3-state Potts model on the flattened diamond lattice, with J₁, J₂, J₃ and J₄

The infinite flattened diamond lattice has sites (0,0,0), (1,1,1), repeated with periods (0,0,4), (2,0,2) and (0,2,2), with metric R² = 7x² + 7y² + z². Each site has one of 3 colours s, and H = Σ J δ(sᵢ, sⱼ), counting each pair once, with couplings labelled by symmetry class.

class | R² | example | pairs per site
1 | 15 | (0,0,0) to (1,1,1) | 2
2 | 16 | (0,0,0) to (0,0,4) | 1
3 | 23 | (0,0,0) to (−1,1,3) | 2
4 | 32 | (0,0,0) to (2,0,2) | 4

Bound the ground-state energy per site, E₀, for (J₁, J₂, J₃, J₄) = (3, 1, 2, 1), (5, 1, 3, 4) and (−6, 5, 1, 1).

With spatial averages P = ⟨δ(sᵢ, sⱼ)⟩, the energy per site is E = 2J₁P₁ + J₂P₂ + 2J₃P₃ + 4J₄P₄. An inequality that holds in every state of a small cluster can be averaged over all the cluster's symmetry images. That makes it a linear constraint on these moments in any configuration, periodic or not. Below, a, b, c, … are the values on a cluster's sites, in order, and brackets give the classes of their pairs. Each step adds a constraint that the last optimum violates, and minimizes E again. The steps were picked from a wider search, with the final certificate known.

For (3, 1, 2, 1), E = 6P₁ + P₂ + 4P₃ + 4P₄. Term by term, E ≥ 0 at the moments (P₁, P₂, P₃, P₄) = (0, 0, 0, 0).
On the tetrahedron a (1,−1,−1), b (0,0,0), c (1,1,1), d (2,0,2) [ab, bc, cd in class 1; ad in 3; ac, bd in 4], unit weights give ⟨Σ N²⟩ = 4 + 6P₁ + 2P₃ + 4P₄ ≥ 4+1+1, or L₁ = −1 + 3P₁ + P₃ + 2P₄ ≥ 0. Here N is the total weight of the sites of one colour, and 3 integers with a given sum have the least Σ N² when as equal as possible. It was −1 at the last optimum; now linear programming gives E ≥ 2 at (0, 0, 0, 1/2).
On the tetrahedron a (0,0,0), b (1,1,1), c (−1,1,3), d (0,0,4) [ab, cd in 1; ad in 2; ac, bd in 3; bc in 4], unit weights give ⟨Σ N²⟩ = 4 + 4P₁ + 2P₂ + 4P₃ + 2P₄ ≥ 4+1+1, or L₂ = −1 + 2P₁ + P₂ + 2P₃ + P₄ ≥ 0. It was −1/2; now E ≥ 7/3 at (1/3, 1/3, 0, 0).
On a (0,0,0), b (1,1,1), c (2,0,2), d (1,−1,3), e (0,0,4) [ab, bc, cd, de in 1; ae in 2; ad, be in 3; ac, bd, ce in 4], unit weights give ⟨Σ N²⟩ = 5 + 8P₁ + 2P₂ + 4P₃ + 6P₄ ≥ 4+4+1, or L₃ = −2 + 4P₁ + P₂ + 2P₃ + 3P₄ ≥ 0. It was −1/3; now E ≥ 5/2 at (0, 1/2, 0, 1/2).
On a (0,0,0), b (1,1,1), c (2,0,2), d (1,−1,3), e (0,0,4), with [ab] for δ(a, b), add these lines, whose means follow the arrows:
  2([ab] + [bc] + [cd] + [de]) → 8P₁
  [ae] → P₂
  2([ad] + [be]) → 4P₃
  2[bd] + [ac] + [ce] → 4P₄
Over 3⁵ states the least sum is 3, so L₄ = −3 + 8P₁ + P₂ + 4P₃ + 4P₄ ≥ 0. It was −1/2; now E ≥ 13/5 at (1/5, 3/5, 0, 1/5).
The certificate is E − 13/5 = (2/5)L₁ + (4/5)L₃ + (1/5)L₄ + (6/5)P₃, in which no term is negative. From above, a search of periodic cells suggests colour 1 where z ≡ 0, 2, 6 mod 10; colour 2 for 1, 5, 7; otherwise colour 3 (10-site cell). Per cell 4 of 20, 6 of 10, 0 of 20 and 8 of 40 pairs are alike, which matches the optimum, so E₀ = 13/5.
Relative to the ordering energy (a uniformly random configuration’s energy minus this one’s), 5 − 13/5 = 12/5, the gap went 108%, 25%, 11%, 4.2%, 0, and dropping one constraint reopens it to 4.2% (L₁), 11% (L₃) or 4.2% (L₄). For general couplings the multipliers are (16J₄ − 2J₁ − 8J₂)/5 on L₁, (4J₂ + 12J₄ − 4J₁)/5 on L₃, (4J₁ + J₂ − 12J₄)/5 on L₄ and (10J₃ + 8J₄ − 6J₁ − 4J₂)/5 on P₃. Varying J₂ alone, the proof holds for 0 ≤ J₂ ≤ 5/4. Below 0 the structure is beaten by colour 1 where z ≡ 1 mod 4; colour 2 for 3; otherwise colour 3 (4-site cell), with moments (0, 1, 0, 1/2).

For (5, 1, 3, 4), E = 10P₁ + P₂ + 6P₃ + 16P₄. With L₁ to L₄, E ≥ 4 at (1/3, 2/3, 0, 0).
The certificate is E − 4 = 2L₁ + L₃ + 2P₃ + 9P₄. Take colour 1 where z ≡ 0, 1, 5 mod 9; colour 2 for 2, 6, 7; otherwise colour 3 (18-site cell). Per cell 12 of 36, 12 of 18, 0 of 36 and 0 of 72 pairs are alike, which matches the optimum, so E₀ = 4.
Relative to the ordering energy, 11 − 4 = 7, dropping one constraint reopens the gap to 7.1% (L₁) or 4.8% (L₃). The simpler choice of colour 1 where 2x + z ≡ 0, 4 mod 8; colour 2 for 1, 2, 5; otherwise colour 3 (8-site cell) has moments (1/4, 3/4, 1/4, 0), so the certificate's nonzero terms are L₃ = 1/4 and P₃ = 1/4, and it lies 1/4 + 2·(1/4) = 3/4 above the lower bound.

For (−6, 5, 1, 1), E = −12P₁ + 5P₂ + 2P₃ + 4P₄. With L₁ to L₄, E ≥ −12 at (1, 0, 0, 0).
On (0,0,0), (1,1,1), (2,0,2) [ab, bc in 1; ac in 4], weights 1, −1, 1 give ⟨Σ N²⟩ = 3 − 4P₁ + 2P₄ ≥ 1, or L₅ = 1 − 2P₁ + P₄ ≥ 0. It was −1; now E ≥ −8 at (1, 0, 0, 1).
On (2,0,−2), (0,0,0), (1,1,1) [bc in 1; ac in 3; ab in 4], weights 1, −1, 1 give ⟨Σ N²⟩ = 3 − 2P₁ + 2P₃ − 2P₄ ≥ 1, or L₆ = 1 − P₁ + P₃ − P₄ ≥ 0. It was −1; now E ≥ −20/3 at (2/3, 0, 0, 1/3).
The certificate is E + 20/3 = (16/3)L₅ + (4/3)L₆ + 5P₂ + (2/3)P₃. Take colour 1 where z ≡ 0, 1, 2 mod 9; colour 2 for 6, 7, 8; otherwise colour 3 (18-site cell). Per cell 24 of 36, 0 of 18, 0 of 36 and 24 of 72 pairs are alike, which matches the optimum, so E₀ = −20/3.
Relative to the ordering energy, −1/3 + 20/3 = 19/3, the gap went 84%, 21%, 0, and dropping one constraint reopens it to 84% (L₅) or 21% (L₆). For general couplings the multipliers are (4J₄ − 2J₁)/3 on L₅, (−2J₁ − 8J₄)/3 on L₆, J₂ on P₂ and (2J₁ + 6J₃ + 8J₄)/3 on P₃. Varying J₂ alone, the proof holds for J₂ ≥ 0.

The searches whose results were kept took 0.6 s.